One electron in Li₂He₂⁹⁺, with neighbouring nuclei 0.5 bohr apart

Nuclei of charges 3, 2, 3 and 2 are fixed in order round a square of side 0.5 bohr. In atomic units and in the continuum, an electron has h = −∇²/2 − Σ Zₖ/rₖ. Bound its lowest level E.

Final and intermediate bounds are rounded outwards (lower ones down, upper ones up), with their coefficients and those of P rounded in the safe direction and distances between nuclei down. Gaps come from the printed bounds.

1. The united atom. With kinetic shares 3/10, 1/5, 3/10, 1/5, h is an average of atoms of charge 10, so E ≥ −10²/2 = −50.

2. One function on each nucleus. With K = (κ² − ∇²)/2, each 1/rₖ is K/κ on e^(−κrₖ) and at most K/(2κ) on its K-orthogonal complement (Coulomb Sturmians). In K's inner product their normalized overlap is S = (1 + κd)e^(−κd) at distance d. So h's nth level is at least −κ²/2 if Σ Zₖ + λₙ ≤ 2κ, where λₙ is the nth largest eigenvalue of SₖₗZₗ.
At κ = 6.77, S is at most 0.1486 (d = 0.5) and 0.0483 (d = 0.5√2), and λ₁ is at most the largest row sum with the weights 1, 0.63, 1, 0.63:
nuclei 1 and 3: 3 + 2.52·0.1486 + 3·0.0483 ≤ 3.520
nuclei 2 and 4: 2 + (6·0.1486 + 1.26·0.0483)/0.63 ≤ 3.512
As 10 + 3.520 ≤ 2·6.77, E ≥ −6.77²/2 ≥ −22.92.

3. Sharing between pairs of nuclei. Take a charge 3 from each end of 1–3 and a charge 2 from each end of 2–4, and share the kinetic energy in proportion to charge. That makes h an average of diatomics h′ with charges 5 and 5. Rounding a length down only lowers the lowest level of h′ (Lieb and Simon). Let R be a diatomic's length, and r₁ and r₂ the distances to its ends. Put ξ = (r₁ + r₂)/R, η = (r₂ − r₁)/R, x = η² and ψ = (ξ + c)^σ·e^(−pξ)P(x), with σ = 10R/(2p) − 1. Then h′ψ/ψ + 2p²/R² = (GP/P − f)/(2r₁r₂), where y = 1/(ξ + c),
f = σ[2pc + σ + 1 − 2(p(c² − 1) + cσ)y + (σ − 1)(c² − 1)y²] and GP = (1 − x)(p²P − 2P′ − 4xP″) + 4xP′.
By Barta's inequality, P > 0 and GP ≥ P·max f prove that h′ is at least −2p²/R². P comes from the power series, and a polynomial is nonnegative on [0, 1] if its coefficients' running sums are.
R = 0.707, p = 2.3: σ = 7.07/4.6 − 1 ≈ 0.53696, and c = 0.895 gives f ≤ 3.036 − 0.024y + 0.050y² ≤ 3.038 for 0 < y ≤ 1/1.895. P = 1 + 1.12x + 0.33x² + 0.04x³ has GP − 3.038P = 0.012 − 0.00776x + 0.21836x² + 0.02438x³ − 0.2116x⁴, with running sums 0.012, 0.00424, 0.2226, 0.24698, 0.03538. So h′ ≥ −2·2.3²/0.707² ≥ −21.17.
R = 0.707, p = 2.3: σ = 7.07/4.6 − 1 ≈ 0.53696, and c = 0.895 gives f ≤ 3.036 − 0.024y + 0.050y² ≤ 3.038 for 0 < y ≤ 1/1.895. P = 1 + 1.12x + 0.33x² + 0.04x³ has GP − 3.038P = 0.012 − 0.00776x + 0.21836x² + 0.02438x³ − 0.2116x⁴, with running sums 0.012, 0.00424, 0.2226, 0.24698, 0.03538. So h′ ≥ −2·2.3²/0.707² ≥ −21.17.
Hence E ≥ −0.6·21.17 − 0.4·21.17 = −21.17.

4. A trial state. Put (3 + 3s + s²)e^(−s) at the centre of charge, with s = 6.4r. Its kinetic energy is (3/22)·6.4², and its potential is 6.4·v(s), with v = 1/s − (1/s + 148/99 + 98s/99 + 4s²/11 + 2s³/27 + 2s⁴/297)e^(−2s).
Charge 10 at distance 0.5√(1/2): s ≤ 2.2628 and v ≥ 0.36533.
So E ≤ (3/22)·6.4² − 6.4·(10·0.36533) ≤ −17.79.

Result: −21.17 ≤ E ≤ −17.79. Relative to the trial state's total binding, 17.79, the gaps are 181% (united atom), 28.8% (Sturmians) and 19.0% (pairs of nuclei). A Gaussian basis gives −18.59 (uncertified), 2.58 above the lower bound and 0.8 below the upper. The nuclei repel by 24/0.5 + 13/(0.5√2) ≥ 66.38, so the total is at least 45.21, above the −9/2 of separated nuclei.

Second case. Nuclei of charges 3, 2, 3 and 2 are fixed in order round a square of side 0.8 bohr.

1. The united atom. As in the last case.

2. One function on each nucleus.
At κ = 6.53, S is at most 0.0336 (d = 0.8) and 0.0052 (d = 0.8√2), and λ₁ is at most the largest row sum with the weights 1, 0.2, 1, 0.2:
nuclei 1 and 3: 3 + 0.8·0.0336 + 3·0.0052 ≤ 3.043
nuclei 2 and 4: 2 + (6·0.0336 + 0.4·0.0052)/0.2 ≤ 3.019
As 10 + 3.043 ≤ 2·6.53, E ≥ −6.53²/2 ≥ −21.33.

3. Sharing between pairs of nuclei. Take a charge 3 from each end of 1–3 and a charge 2 from each end of 2–4, and share the kinetic energy in proportion to charge. That makes h an average of diatomics h′ with charges 5 and 5. Rounding a length down only lowers the lowest level of h′ (Lieb and Simon).
R = 1.13, p = 3.33: σ = 11.3/6.66 − 1 ≈ 0.69670, and c = 0.9 gives f ≤ 5.359 + 0.008y + 0.041y² ≤ 5.375 for 0 < y ≤ 1/1.9. P = 1 + 2.856x + 1.863x² + 0.541x³ + 0.092x⁴ has GP − 5.375P = 0.0019 + 0.0099984x + 0.0050973x² + 0.0025992x³ + 1.1505839x⁴ − 1.0201788x⁵, with running sums 0.0019, 0.0118984, 0.0169957, 0.0195949, 1.1701788, 0.15. So h′ ≥ −2·3.33²/1.13² ≥ −17.37.
R = 1.13, p = 3.33: σ = 11.3/6.66 − 1 ≈ 0.69670, and c = 0.9 gives f ≤ 5.359 + 0.008y + 0.041y² ≤ 5.375 for 0 < y ≤ 1/1.9. P = 1 + 2.856x + 1.863x² + 0.541x³ + 0.092x⁴ has GP − 5.375P = 0.0019 + 0.0099984x + 0.0050973x² + 0.0025992x³ + 1.1505839x⁴ − 1.0201788x⁵, with running sums 0.0019, 0.0118984, 0.0169957, 0.0195949, 1.1701788, 0.15. So h′ ≥ −2·3.33²/1.13² ≥ −17.37.
Hence E ≥ −0.6·17.37 − 0.4·17.37 = −17.37.

4. A ball around each nucleus. For any vector field F, −∇² ≥ div F − F². Take F outward, of size Z(1 − x²) with x = r/a, in disjoint balls of radius a, and zero outside. In a ball that leaves the potential −W, with W ≤ Z²(1 − x²)²/2 + 2Zx/a + Σ Zₖ/(dₖ − ax), summed over the other nuclei at distances dₖ. That sum is convex, so it lies below its chord. The resulting quartic is convex for x ≥ 0.6, and below that x² − x⁴/2 ≥ 0.82x². Outside the balls the attraction is harmonic, so it peaks on a surface, where it's below W. Hence E ≥ −max W.
Nuclei 1 and 3, a = 0.44: the chord runs from 4/0.8 + 3/1.131 ≤ 7.653 to 4/0.36 + 3/0.691 ≤ 15.46, so
W ≤ 12.153 + 21.45x − 9x² + 9x⁴/2 ≤ max(12.153 + 0.6·21.45 − 0.36·7.38, 29.103) ≤ 29.11.
Nuclei 2 and 4, a = 0.36: the chord runs from 6/0.8 + 2/1.131 ≤ 9.269 to 6/0.44 + 2/0.771 ≤ 16.24, so
W ≤ 11.269 + 18.09x − 4x² + 2x⁴ ≤ max(11.269 + 0.6·18.09 − 0.36·3.28, 27.359) ≤ 27.36.
So E ≥ −29.11.

5. A trial state. Put (3 + 3s + s²)e^(−s) at the centre of charge, with s = 4.6r. Its kinetic energy is (3/22)·4.6², and its potential is 4.6·v(s), with v = 1/s − (1/s + 148/99 + 98s/99 + 4s²/11 + 2s³/27 + 2s⁴/297)e^(−2s).
Charge 10 at distance 0.8√(1/2): s ≤ 2.6022 and v ≥ 0.33743.
So E ≤ (3/22)·4.6² − 4.6·(10·0.33743) ≤ −12.63.

Result: −17.37 ≤ E ≤ −12.63. Relative to the trial state's total binding, 12.63, the gaps are 296% (united atom), 68.9% (Sturmians), 37.5% (pairs of nuclei) and 130% (balls). A Gaussian basis gives −13.56 (uncertified). The nuclei repel by 24/0.8 + 13/(0.8√2) ≥ 41.49, so the total is at least 24.12, above the −9/2 of separated nuclei.

Third case. Nuclei of charges 3, 2, 3 and 2 are fixed in order round a square of side 1.2 bohr.

1. The united atom. As in the last case.

2. One function on each nucleus.
At κ = 6.52, S is at most 0.0036 (d = 1.2) and 0.0002 (d = 1.2√2), and λ₁ is at most the largest row sum with the weights 1, 0.021, 1, 0.021:
nuclei 1 and 3: 3 + 0.084·0.0036 + 3·0.0002 ≤ 3.001
nuclei 2 and 4: 2 + (6·0.0036 + 0.042·0.0002)/0.021 ≤ 3.029
As 10 + 3.029 ≤ 2·6.52, E ≥ −6.52²/2 ≥ −21.26.

3. A ball around each nucleus.
Nuclei 1 and 3, a = 0.6: the chord runs from 4/1.2 + 3/1.697 ≤ 5.102 to 4/0.6 + 3/1.097 ≤ 9.402, so
W ≤ 9.602 + 14.3x − 9x² + 9x⁴/2 ≤ max(9.602 + 0.6·14.3 − 0.36·7.38, 19.402) ≤ 19.41.
Nuclei 2 and 4, a = 0.6: the chord runs from 6/1.2 + 2/1.697 ≤ 6.179 to 6/0.6 + 2/1.097 ≤ 11.83, so
W ≤ 8.179 + 12.32x − 4x² + 2x⁴ ≤ max(8.179 + 0.6·12.32 − 0.36·3.28, 18.499) ≤ 18.50.
So E ≥ −19.41.

4. A trial state. Put e^(−s) at nucleus 1, with s = 3r. Its kinetic energy is (1/2)·3², and its potential is 3·v(s), with v = 1/s − (1/s + 1)e^(−2s).
Charge 3 at the centre: v = 1.
Charge 4 at distance 1.2: s = 3.6 and v ≥ 0.27682.
Charge 3 at distance 1.2√2: s ≤ 5.0912 and v ≥ 0.19637.
So E ≤ (1/2)·3² − 3·(3 + 4·0.27682 + 3·0.19637) ≤ −9.58.

Result: −19.41 ≤ E ≤ −9.58. Relative to the trial state's total binding, 9.58, the gaps are 422% (united atom), 122% (Sturmians) and 103% (balls). A Gaussian basis gives −10.24 (uncertified). The nuclei repel by 24/1.2 + 13/(1.2√2) ≥ 27.66, so the total is at least 8.25, above the −9/2 of separated nuclei.